Order of two Bloch levels at k = (1, 0, 0) in a body-centred tetragonal lattice with space group I4

A particle in the infinite continuum has H = −∇² + V, with

V = 2 C₁ − C₂
C₁ = cos(2x + y) cos z + cos(x − 2y) cos z
C₂ = cos(2x − y) sin z + cos(x + 2y) sin z

The coordinates are the phases bᵢ·r of the conventional cell's reciprocal basis, so ∇² = ∂x² + ∂y² + 1.5∂z², with energies in units of ħ²b₁²/2m. Reciprocal vectors G = (h, j, l) have integer entries with h + j + l even, and |G|² = h² + j² + 1.5l².

At Bloch vector k = (1, 0, 0), sector A is even under (x, y, z) → (−y, x, z). Sector B is odd under (−y, x, z). Bound their lowest levels, E_A and E_B, and Δ = E_B − E_A.

Bounds are rounded outwards (lower ones down, upper ones up), and each term in a sum's upper bound is rounded up. Percentages, and bounds on Δ for this V, come from the printed numbers.

Term by term V ≥ −(2×2 + 1×2) = −6, and subdividing the cell proves V ≥ v = −4.48.

Sector A has symmetrized waves of kinetic energy 1, 1.5, 1.5, …, of which nine are needed.

function | kinetic energy t | mean square
f₁ = cos x + cos y | 1 | 1
f₂ = cos x cos y cos z | 3.5 | 1/8
f₃ = cos x cos y sin z | 3.5 | 1/8
f₄ = cos 2x cos z + cos 2y cos z | 5.5 | 1/2
f₅ = cos 2x sin z + cos 2y sin z | 5.5 | 1/2
f₆ = cos 2x cos 2y cos z | 9.5 | 1/8
f₇ = cos 2x cos 2y sin z | 9.5 | 1/8
f₈ = cos(3x + y) cos z + cos(x − 3y) cos z | 11.5 | 1/2
f₉ = cos(3x − y) sin z + cos(x + 3y) sin z | 11.5 | 1/2

C₁f₁ = f₂ + (1/2) f₄ + f₆ + (1/2) f₈
C₂f₁ = f₃ + (1/2) f₅ + f₇ + (1/2) f₉
Vf₁ = 2 f₂ − f₃ + f₄ − 0.5 f₅ + 2 f₆ − f₇ + f₈ − 0.5 f₉

So f₁ has energy θ = 1, and squared couplings (after normalization) w₂ = 2²/8 = 0.5, w₃ = 1²/8 = 0.125, w₄ = 1²/2 = 0.5, w₅ = 0.5²/2 = 0.125, w₆ = 2²/8 = 0.5, w₇ = 1²/8 = 0.125, w₈ = 1²/2 = 0.5 and w₉ = 0.5²/2 = 0.125. Orthogonal to f₁, H ≥ t + v ≥ 1.5 − 4.48 = −2.98. By the Schur complement, any E below −2.98 with Σ w/(t + v − E) ≤ θ − E is a lower bound. At E = −2.99 the sum is 0.625/2.01 + 0.625/4.01 + 0.625/8.01 + 0.625/10.01 ≤ 0.311 + 0.156 + 0.079 + 0.063 = 0.609, and θ − E = 3.99, so E_A ≥ −2.99. Temple's inequality gives nothing from f₁, since −2.98, the bound on the sector's second level, doesn't exceed θ. V averages 0 in f₂, so f₁ + u f₂ has energy (1 + 0.5 u + 0.4375 u²)/(1 + 0.125 u²), and u = −0.74 gives E_A ≤ 0.82.

Sector B starts at t = 1, 3.5, 3.5, …, of which nine are needed.

function | t | mean square
g₁ = cos x − cos y | 1 | 1
g₂ = sin x sin y cos z | 3.5 | 1/8
g₃ = sin x sin y sin z | 3.5 | 1/8
g₄ = cos 2x cos z − cos 2y cos z | 5.5 | 1/2
g₅ = cos 2x sin z − cos 2y sin z | 5.5 | 1/2
g₆ = sin 2x sin 2y cos z | 9.5 | 1/8
g₇ = sin 2x sin 2y sin z | 9.5 | 1/8
g₈ = cos(3x + y) cos z − cos(x − 3y) cos z | 11.5 | 1/2
g₉ = cos(3x − y) sin z − cos(x + 3y) sin z | 11.5 | 1/2

C₁g₁ = −g₂ − (1/2) g₄ + g₆ + (1/2) g₈
C₂g₁ = g₃ − (1/2) g₅ − g₇ + (1/2) g₉
Vg₁ = −2 g₂ − g₃ − g₄ + 0.5 g₅ + 2 g₆ + g₇ + g₈ − 0.5 g₉

Here θ = 1, and w₂ = 2²/8 = 0.5, w₃ = 1²/8 = 0.125, w₄ = 1²/2 = 0.5, w₅ = 0.5²/2 = 0.125, w₆ = 2²/8 = 0.5, w₇ = 1²/8 = 0.125, w₈ = 1²/2 = 0.5 and w₉ = 0.5²/2 = 0.125. E must stay below 3.5 − 4.48 = −0.98. At E = −1.32 the sum is 0.625/0.34 + 0.625/2.34 + 0.625/6.34 + 0.625/8.34 ≤ 1.839 + 0.268 + 0.099 + 0.075 = 2.281, and θ − E = 2.32, so E_B ≥ −1.32. Temple fails, as −0.98 ≤ θ. V averages 0 in g₂, so g₁ + u g₂ has energy (1 − 0.5 u + 0.4375 u²)/(1 + 0.125 u²), and u = 0.74 gives E_B ≤ 0.82.

So far −2.14 ≤ Δ ≤ 3.81, which leaves the order open. Now let P project on a sector's n functions of least kinetic energy, listed above or not. Ritz's upper bound ignores the rest. Schur's lower bound keeps the couplings to them, but lowers V to −4.48 among them. Aronszajn's lowers W = V + 4.48 ≥ 0 to WP(PWP)⁻¹PW, and also bounds the second level, which Temple's inequality needs.

sector | n | Ritz (upper) | Schur | Aronszajn | Temple | (upper − best lower)/splitting | time
A | 1 | 1.00 | −2.99 | −2.99 | no bound | 2.1×10⁴% | 4 ms
A | 3 | 1.00 | −1.32 | −1.16 | no bound | 1.1×10⁴% | 4 ms
A | 7 | 0.77 | −0.08 | 0.05 | no bound | 3712% | 5 ms
A | 18 | 0.54 | 0.42 | 0.43 | −2.15 | 567% | 7 ms
A | 40 | 0.4701 | 0.4677 | 0.4678 | 0.3556 | 12% | 10 ms
A | 89 | 0.468215 | 0.468151 | 0.468152 | 0.462929 | 0.32% | 25 ms
A | 200 | 0.46815862 | 0.46815848 | 0.46815848 | 0.46813870 | 0.00072% | 0.1 s
B | 1 | 1.00 | −1.32 | −1.16 | no bound | 1.1×10⁴% | 4 ms
B | 3 | 0.78 | −0.06 | 0.04 | no bound | 3815% | 4 ms
B | 7 | 0.64 | 0.38 | 0.40 | −0.20 | 1237% | 6 ms
B | 16 | 0.551 | 0.450 | 0.454 | 0.258 | 500% | 10 ms
B | 36 | 0.4895 | 0.4871 | 0.4872 | 0.4727 | 12% | 9 ms
B | 85 | 0.487606 | 0.487550 | 0.487551 | 0.486937 | 0.28% | 23 ms
B | 194 | 0.48755685 | 0.48755672 | 0.48755672 | 0.48755414 | 0.00067% | 0.1 s

Hence 0.01939810 ≤ Δ ≤ 0.01939837, and A is lower. Among all the levels at this k (uncertified), E_A is band 1 and E_B is band 2.

First-order perturbation theory gives Δ = 0, missing the splitting. Second order gives 1 − 0.625/2.5 − 0.625/4.5 − 0.625/8.5 − 0.625/10.5 ≈ 0.4781 for A, which is provably too high, by about 51% of |Δ|. For B it gives 1 − 0.625/2.5 − 0.625/4.5 − 0.625/8.5 − 0.625/10.5 ≈ 0.4781, which is provably too low, by about 49% of |Δ|.

By Hellmann–Feynman, ⟨C⟩ is a level's slope in that term's amplitude. Every term has mean 0 in f₁ and g₁. The means in the converged states are uncertified.

term | mean in state A | in state B
C₁ | −0.44 | −0.42
C₂ | 0.21 | 0.17

Removing any one term leaves a proved |Δ| ≤ 0.000001.